An electron in a nanocrystal of tetrahedral symmetry with 16 facets

In nm, the crystal is cut out by x + y + z ≤ 8 and 2x + y + z ≤ 12, with their images under permutations of x, y and z and changes of two signs. Bound the lowest eigenvalue λ of the continuum −∇² with hard walls, and the confinement energy 38.1λ/m meV for an effective mass of m = 0.1 electron masses.

Bounds are rounded outwards (lower ones down, upper ones up). Gaps, percentages and energies in meV come from the printed bounds.

facet | copies | corners | area | distance from (0, 0, 0) | copies×area/distance
x + y + z = 8 | 4 | (4, 4, 0), (0, 4, 4), (4, 0, 4) | 8√3 | 8√3/3 | 12
2x + y + z = 12 | 12 | (6, 6, −6), (4, 4, 0), (4, 0, 4), (6, −6, 6) | 16√6 | 2√6 | 96

The volume is 256/3 + 768 = 2560/3, and a ball of that volume has a lower level (Faber–Krahn), so λ ≥ 0.2850. A trial state that is constant on scaled copies of the surface gives λ ≤ π²Σ(area/distance)/(3×volume) ≈ π²×108.00/(3×853.33), at most 0.4164.

The section at height z or −z has the area S = 96 − 5z²/3 for 0 ≤ z ≤ 4 and 48 + 32z − 20z²/3 for 4 ≤ z ≤ 6. By Faber–Krahn in the plane it costs at least V = (2.4048255…)²π/S, so the lowest level of −f″ + Vf is a lower bound. With each slab's least V, integrate −f″ + Vf = 0.274f downwards from f(6) = 0:

down to z | largest S | V ≥ | −f′/f
5.6 | 18.13 | 1.00 | 2.60
5.2 | 34.13 | 0.532 | 1.33
4.8 | 48.00 | 0.378 | 0.898
4.4 | 59.73 | 0.304 | 0.670
4 | 69.33 | 0.262 | 0.524
3.6 | 74.40 | 0.244 | 0.423
3.2 | 78.93 | 0.230 | 0.347
2.8 | 82.93 | 0.219 | 0.285
2.4 | 86.40 | 0.210 | 0.233
2 | 89.33 | 0.203 | 0.187
1.6 | 91.73 | 0.198 | 0.145
1.2 | 93.60 | 0.194 | 0.107
0.8 | 94.93 | 0.191 | 0.071
0.4 | 95.73 | 0.189 | 0.035
0 | 96.00 | 0.189 | 0.0013

With no node and f still growing at the middle, λ ≥ 0.274. Among states even under x ↔ y and x ↔ −y, Liu's Crouzeix–Raviart bound (9264 faces) puts the first two levels above 0.307 and 0.554. Given the second, Lehmann–Goerisch turns each Ritz upper bound into a lower one, here with polynomials on 52 tetrahedra:

degree | functions | lower | upper | gap/upper | time
2 | 46 | 0.315 | 0.348 | 9.5% | 20 ms
3 | 181 | 0.3336 | 0.3348 | 0.36% | 40 ms
4 | 460 | 0.33417 | 0.33442 | 0.075% | 80 ms
6 | 1658 | 0.334308 | 0.334354 | 0.014% | 0.4 s

With 0.334308 ≤ λ ≤ 0.334354, the energy is 127.371 to 127.389 meV, of which Faber–Krahn proves 85% and the slices 82%. The lowest level that is odd under x ↔ y lies in [0.6472, 0.6485], by the same method, so it is 119.19 to 119.71 meV higher.